Testing second-order perturbation theory for a three-term power-law potential in two dimensions

A particle in two dimensions has H = −∇² + V with V = r² − r − 2/r (ħ²/2m = 1). E₀ is its lowest energy. Let C be the energy through second order in P = r² − r. First order is too high and the second-order term is negative, which suggests E₀ ≥ C. Prove or refute this.

Bounds are rounded outwards (lower ones down, upper ones up), and in the proof C is rounded towards E₀. Gaps and percentages come from the rounded numbers as printed.

The ground state has no node, so work among radial states. Here ∇²ψ = ψ″ + ψ′/r, with weight r.

Without P the state is φ = e^(−2r), at energy −4. Averaging over the normalized φ², ⟨rⁿ⁺¹⟩/⟨rⁿ⟩ = (n + 2)/4, so ⟨r⟩ = 1/2, ⟨r²⟩ = 3/8, ⟨r³⟩ = 3/8, ⟨r⁴⟩ = 15/32 and ⟨r⁵⟩ = 45/64. Then the first order is ⟨r² − r⟩ = 3/8 − 1/2 = −1/8. The correction gφ solves −∇²g + 4g′ = −r² + r − 1/8, and matching powers gives g = r²/32 − r³/12. The second order is
  ⟨g(P + 1/8)⟩ = ⟨−r⁵/12 + 11r⁴/96 − r³/24 + r²/256⟩ = −15/256 + 55/1024 − 1/64 + 3/2048 = −39/2048
so C = −4 − 1/8 − 39/2048 = −8487/2048 < −4.14404.

Let E₁ be the next level in this sector. The Coulomb potential V₀ = −4/r has levels eₙ = −16/(2n + 1)². Since
  r(V − V₀ − 9/5) = r³ − r² − 9r/5 + 2 = r(r − 1)² + (r − 7/5)² + 1/25 ≥ 0
min–max gives E₁ ≥ −16/9 + 9/5 = 1/45 > 0. If E₁ ≥ ρ, then (H − E₀)(H − ρ) ≥ 0, so a state of mean energy η < ρ and variance σ² gives Temple's bounds η − σ²/(ρ − η) ≤ E₀ ≤ η.

For ψ = φ = e^(−2r), (H + 4)ψ = (r² − r)φ. Averaging over the normalized φ², ⟨rⁿ⁺¹⟩/⟨rⁿ⟩ = (n + 2)/4, so ⟨r⟩ = 1/2, ⟨r²⟩ = 3/8, ⟨r³⟩ = 3/8 and ⟨r⁴⟩ = 15/32. Then
  (ψ, (H + 4)ψ) = ⟨r² − r⟩ = 3/8 − 1/2 = −1/8
  ‖(H + 4)ψ‖² = ⟨r⁴ − 2r³ + r²⟩ = 15/32 − 3/4 + 3/8 = 3/32
so η = −4 − 1/8 = −33/8 and σ² = 3/32 − (1/8)² = 5/64. Thus E₀ ≥ −33/8 − (5/64)/(33/8) = −547/132 > −4.14394. That exceeds C, so the claim is true here.

So −4.14394 ≤ E₀ ≤ −4.12500, a gap of 0.45% of the kinetic energy (4.18). Numerically (uncertified) E₀ ≈ −4.136878. On the same scale the lower bound misses it by 0.17%, and the upper by 0.28%. C ≈ −4.144043 lies below the numerical E₀ by 0.17% of that scale.